A one-dimensional cluster A₂B₂ with contact forces

The real line holds two bosons A of mass 2 and two bosons B of mass 1. H = Σpᵢ²/2mᵢ + Σgᵢⱼδ(xᵢ − xⱼ) over six pairs (ħ = 1), where g(AA) = −2, g(AB) = −1 and g(BB) = −4. Is A₂B₂ stable, and where is the bottom E of its spectrum?

Decimal bounds, including those on the margin of stability, are rounded outwards (lower ones down, upper ones up). Percentages come from the printed bounds.

A pair of reduced mass μ has the cusp exp(−κ|x|), with κ = −μg: κ(AA) = 2 × 1 = 2, κ(AB) = 1 × 2/3 = 2/3 and κ(BB) = 4 × 1/2 = 2. So A₂ is bound at −½ × 2 × 2 = −2, AB is bound at −½ × 2/3 × 1 = −1/3 and B₂ is bound at −½ × 2 × 4 = −4.

Hall–Post: the internal kinetic energy is the sum of the pairs' relative ones with weights (mᵢ + mⱼ)/6, and each weight divides that pair's energy. That gives E ≥ −2/(2/3) − 4 × (1/3)/(1/2) − 4/(1/3) = −53/3 ≥ −17.6667.

Barta: E is at least the least Hψ/ψ of any positive ψ. The product ψ of the six cusps cancels every δ, and decays in each gap at the rate a = Σκ of the pairs spanning it. With vᵢ = −∂ᵢ ln ψ/mᵢ, the four orderings up to reflection have
ordering | a | v | Hψ/ψ = −Σ½mv² | probability
AABB | 10/3, 8/3, 10/3 | −5/3, 1/3, −2/3, 10/3 | −25/9 − 1/9 − 2/9 − 50/9 = −26/3 | 1/2
ABAB | 10/3, 16/3, 10/3 | −5/3, −2, 1, 10/3 | −25/9 − 2 − 1 − 50/9 = −34/3 | 1/4
ABBA | 10/3, 16/3, 10/3 | −5/3, −2, 2, 5/3 | −25/9 − 2 − 2 − 25/9 = −86/9 | 1/8
BAAB | 10/3, 16/3, 10/3 | −10/3, −1, 1, 10/3 | −50/9 − 1 − 1 − 50/9 = −118/9 | 1/8
The least value, in BAAB, proves E ≥ −118/9 ≥ −13.1112. The probabilities go as 1/Πa, halved for ABBA and BAAB with no separate mirror image, and averaging gives E ≤ −10.

The v need not be a gradient. Squaring ∂ᵢ + mᵢvᵢ proves E ≥ −max Σ½mv² whenever the separation speeds of two neighbours, before and after their exchange, add up to at least −2g: 4 for AA, 2 for AB and 8 for BB. The optimum rounds to this, with v reversed and negated in mirror images.
ordering | v | Σ½mv²
AABB | −1.83, 0.17, −0.34, 3.66 | 10.1334
ABAB | −1.73, −1.58, 0.93, 3.18 | 10.1622
ABBA | −1.75, −2, 2, 1.75 | 10.125
BAAB | −2.85, −1, 1, 2.85 | 10.1225
In AABB, for instance, AA has 2 × 2 = 4, AB has −0.51 + 2.51 = 2 with ABAB and BB has 2 × 4 = 8. Hence E ≥ −10.1622.

For an upper bound, let the rate in a gap depend freely on the two groups that it separates: a = 3.5 for A–AB₂, 3.3 for B–A₂B, 3.1 for A₂–B₂ and 5.3 for AB–AB.
ordering | probability | v | Σ½mv² | contacts Σga
AABB | 0.4607 | −1.75, 0.2, −0.2, 3.3 | 8.568 | −7 − 3.1 − 13.2 = −23.3
ABAB | 0.2694 | −1.75, −1.8, 1, 3.3 | 11.13 | −3.5 − 5.3 − 3.3 = −12.1
ABBA | 0.1270 | −1.75, −1.8, 1.8, 1.75 | 9.365 | −3.5 − 21.2 − 3.5 = −28.2
BAAB | 0.1429 | −3.3, −1, 1, 3.3 | 12.89 | −3.3 − 10.6 − 3.3 = −17.2
The unrounded entries give E ≤ −10.0569, and sums of 3, 8 and 24 such functions, with identical particles told apart and then symmetrized, give −10.0779, −10.0969 and −10.1008 (1.3 s).

Against E ≤ −10.1008, relative gaps are 75% for Hall–Post, 30% for Barta and 0.37% for the unrounded v, whose bound is −10.1386 (10 ms). Uncertified, the optimum's multipliers (and the trial state) give probability 0.424 (0.443) to AABB, 0.280 (0.271) to ABAB and 0.169 (0.156) to BAAB, the trial state's three likeliest orderings, while ⟨δ⟩ is 2.37 (2.37) for AA, 1.63 (1.62) for AB and 2.25 (2.24) for BB.

The same bound on the fragments gives thresholds of −6 for A₂ + B₂, at least −5.4036 for A + AB₂, at least −3.2034 for B + A₂B and −2/3 for AB + AB. So A₂B₂ is stable, by at least 4.1008 and at most 4.1386, against A₂ + B₂.